Diamagnetism and the Landau bound combined

A particle in the plane has H = Π² + V, where Π = p − A and ħ = 2m = 1. The field curl A is B = 6, and V = 2r. Enclose its lowest energy E₀ over all angular momenta.

Bounds are rounded outwards (lower ones down, upper ones up). Gaps and percentages come from the rounded numbers as printed.

As [Π₁, Π₂] = iB, Π² − B is a square. By the diamagnetic inequality also Π² ≥ div W − W² for any radial field W, with div W = W′ + W/r. Mixing them in shares θ and 1 − θ gives H ≥ U = V + θB + (1 − θ)(div W − W²).

θ = 1 has U = 2r + 6, and so E₀ ≥ 6.

θ = 0 with W = 1 has
  U = 2r + (1/r − 1) = 2r − 1 + 1/r
  r(U − 9/5) = 2r² − 14r/5 + 1 = 2(r − 7/10)² + 1/50 ≥ 0
so E₀ ≥ 9/5 = 1.8.

θ = 9/10 with W = 2 has
  U = 2r + (9/10)·6 + (1/10)(2/r − 4) = 2r + 5 + 1/(5r)
  r(U − 25/4) = 2r² − 5r/4 + 1/5 = 2(r − 5/16)² + 3/640 ≥ 0
so E₀ ≥ 25/4 = 6.25.

Upper bound. Take A azimuthal, of size 3r. Radial states see the potential 9r² + 2r. The state ψ = e^(−a²r²/2) has ⟨rⁿ⁺²⟩/⟨rⁿ⟩ = (n + 2)/(2a²) and ⟨r⟩ = √π/(2a), and kinetic energy a². So ⟨H⟩ = a² + 9/a² + √π/a, which has a minimum near a = 1.80, and a = 7/4 gives E₀ ≤ 49/16 + 144/49 + 4√π/7 = 4705/784 + 4√π/7 < 7.015.

So 6.250 ≤ E₀ ≤ 7.015, a gap of 13% of ⟨Π²⟩ (6.02). Numerically (uncertified) E₀ ≈ 7.0017. On the same scale the lower bounds 6.000, 1.800 and 6.250 miss it by 17%, 86% and 12%, and the upper by 0.22%.